Is there a complete gap above band 1 of a simple cubic lattice with space group P4̄3m?

An atom in the infinite continuum has H = −∇² + V with

V = (cos x + cos y + cos z) + 2.5 sin x sin y sin z.

Lengths are in units of a/2π and energies of (2πħ/a)²/2m, for a cube of side a. Reciprocal vectors G = (h, j, l) have integer entries, and |G|² = h² + j² + l². Bound Δ = min E₂(k) − max E₁(k), over the whole Brillouin zone of the primitive cell.

Bounds are rounded outwards (lower ones down, upper ones up), and squared distances are rounded up. Percentages and bounds on Δ come from the printed numbers, unless marked “before rounding” or “by slope”.

Term by term V ≥ −(1×3 + 2.5×1) = −5.5, and subdividing the cell proves V ≥ v = −3.14. Treated as separate oscillators (uncertified), the wells give Δ ≈ 0.90.

well at (in units of π) | per primitive cell | V | curvatures κ | quanta √(2κ) | lowest level
(0.65, 0.65, 1.35) | 4 | −3.13 | 1.34, 2.68, 2.68 | 1.64, 2.32, 2.32 | 0.01
(1, 1, 1) | 1 | −3.00 | 1.00, 1.00, 1.00 | 1.41, 1.41, 1.41 | −0.89

Symmetry and time reversal leave 1/48 of the zone, a tetrahedron with corners Γ = (0, 0, 0), X = (1/2, 0, 0), M = (1/2, 1/2, 0) and R = (1/2, 1/2, 1/2), where |k|² ≤ 3/4. Plane waves up to a cutoff give upper bounds. On the rest H(k) ≥ d(G) = (|G| − |k|max)² − 3.14. If every d exceeds −0.1, subtracting Σ V|G⟩⟨G|V/(d + 0.1) over them (Schur) gives a lower matrix, whose levels below −0.1 are lower bounds at every k. Where a coarse search puts the edges, the two matrices give:

G² up to | waves | least d | E₁ at R | E₂ at X
3 | 27 | (√4 − 0.866)² − 3.14 ≈ −1.9 | ≤ −0.970, no lower bound | ≤ −0.234, no lower bound
6 | 81 | (√8 − 0.866)² − 3.14 ≈ 0.7 | [−1.316, −1.119] | [−0.508, −0.410]
10 | 147 | (√11 − 0.866)² − 3.14 ≈ 2.9 | [−1.157, −1.144] | [−0.435, −0.420]
16 | 257 | (√17 − 0.866)² − 3.14 ≈ 7.5 | [−1.14991, −1.14932] | [−0.42571, −0.42540]

With 257 waves, the symmetry points and corners show that Δ ≤ −0.425 + 1.15 = 0.725:

k | levels for V = 0 | E₁ | E₂
Γ | 0, 1 (×6) | [−1.249, −1.248] | [−0.210, −0.209]
X | 1/4 (×2) | [−1.216, −1.215] | [−0.426, −0.425]
M | 1/2 (×4) | [−1.183, −1.182] | [−0.401, −0.400]
R | 3/4 (×8) | [−1.150, −1.149] | [−0.382, −0.380]

In between, use that H(k) − |k|² is affine in k. Cut the domain into eight cells and freeze the lowest state of each centre. Its energy is at least E₁ and convex in k, so the corners prove E₁ ≤ −1.105:

corners (worst 6 cells) | top Ritz value there
(3/8, 3/8, 3/8), (1/2, 1/4, 1/4), (1/2, 1/2, 1/4), R | −1.151, −1.144, −1.144, −1.105
(1/4, 1/4, 0), (1/2, 1/4, 0), M, (1/4, 1/4, 1/4) | −1.192, −1.172, −1.116, −1.151
(1/4, 1/4, 1/4), (1/2, 1/4, 0), M, (1/2, 1/4, 1/4) | −1.141, −1.178, −1.122, −1.161
(1/4, 1/4, 1/4), (1/2, 1/4, 1/4), (1/2, 1/2, 1/4), (3/8, 3/8, 3/8) | −1.161, −1.161, −1.123, −1.153
(1/4, 1/4, 1/4), (1/2, 1/4, 1/4), M, (1/2, 1/2, 1/4) | −1.136, −1.157, −1.129, −1.137
Γ, X, (1/4, 1/4, 0), (1/4, 1/4, 1/4) | −1.181, −1.129, −1.201, −1.160

For E₂, cut the domain afresh, and in each cell add to the lower matrix a large multiple of the projector on the centre's lowest state. That has rank one, so the least eigenvalue μ is still at most E₂. For any point c, μ − |k − c|² is concave in k, so its least value at the corners bounds the whole cell. With rounded entries this gives E₂ ≥ −0.474:

corners (worst 6 cells) | μ there | c | squared distance to c | least difference
(1/4, 0, 0), X, (1/4, 1/4, 0), (1/4, 1/4, 1/4) | −0.338, −0.466, −0.337, −0.350 | (0.45, 0.05, 0.05) | 0.045, 0.008, 0.083, 0.120 | −0.474
(1/4, 1/4, 0), (1/2, 1/4, 0), M, (1/4, 1/4, 1/4) | −0.344, −0.433, −0.456, −0.354 | (0.45, 0.42, 0.05) | 0.072, 0.034, 0.012, 0.109 | −0.468
(1/4, 1/4, 0), X, (1/2, 1/4, 0), (1/4, 1/4, 1/4) | −0.342, −0.446, −0.433, −0.353 | (0.46, 0.1, 0.04) | 0.069, 0.014, 0.026, 0.111 | −0.464
(1/4, 1/4, 1/4), (1/2, 1/4, 0), M, (1/2, 1/4, 1/4) | −0.365, −0.419, −0.444, −0.409 | (0.46, 0.41, 0.09) | 0.096, 0.036, 0.018, 0.053 | −0.462
(1/4, 1/4, 1/4), (1/2, 1/4, 1/4), (1/2, 1/2, 1/4), R | −0.371, −0.409, −0.414, −0.438 | (0.45, 0.4, 0.4) | 0.085, 0.048, 0.035, 0.023 | −0.461
(1/4, 1/4, 1/4), X, (1/2, 1/4, 0), (1/2, 1/4, 1/4) | −0.364, −0.432, −0.419, −0.409 | (0.46, 0.1, 0.1) | 0.090, 0.022, 0.035, 0.047 | −0.456

Conversely, E₁ ≥ −1.14991 at R and E₂ ≤ −0.4254 at X, so Δ ≤ 0.72451. The slack is the distance to that, as a share of its size. Now bisect the worst cell repeatedly, each half keeping its parent's bound if that is better. Here the corner values and distances aren't rounded. For comparison, the last column uses only that √(E + 3.14) has slope at most 1 in k, with at least as many cells.

cells | max E₁ ≤ | min E₂ ≥ | Δ ≥ | slack | time | Δ ≥, by slope
1 + 1 | −0.920 | −0.653 | 0.267 | 63% | 0.2 s | −2.041
8 + 8 | −1.105 | −0.473 | 0.632 | 13% | 1.6 s | −0.672
40 + 40 | −1.1481 | −0.4318 | 0.7163 | 1.1% | 7.6 s | −0.087
40 + 200 | −1.1481 | −0.4258 | 0.7223 | 0.31% | 37 s | 0.258

So 0.7223 ≤ Δ ≤ 0.72451, and the gap is complete. Before rounding, the cutoff's uncertainty in the two levels behind the upper bound makes up 43% of this interval. Discarding the cells whose bounds rule them out puts the minimum within 0.28 of X, up to symmetry. The oscillator estimate is about 1.2 times the gap.

The same proof at other depths gives:

V scaled by | max E₁ | min E₂ | Δ
0.25 | [0.334, 0.335] | [0.283, 0.287] | [−0.052, −0.047]
0.5 | [−0.131, −0.128] | [0.157, 0.161] | [0.285, 0.292]
0.75 | [−0.628, −0.626] | [−0.088, −0.087] | [0.538, 0.541]
1 | [−1.14991, −1.1481] | [−0.4258, −0.4254] | [0.7223, 0.72451]

The gap opens between 0.25 and 0.5 times this depth.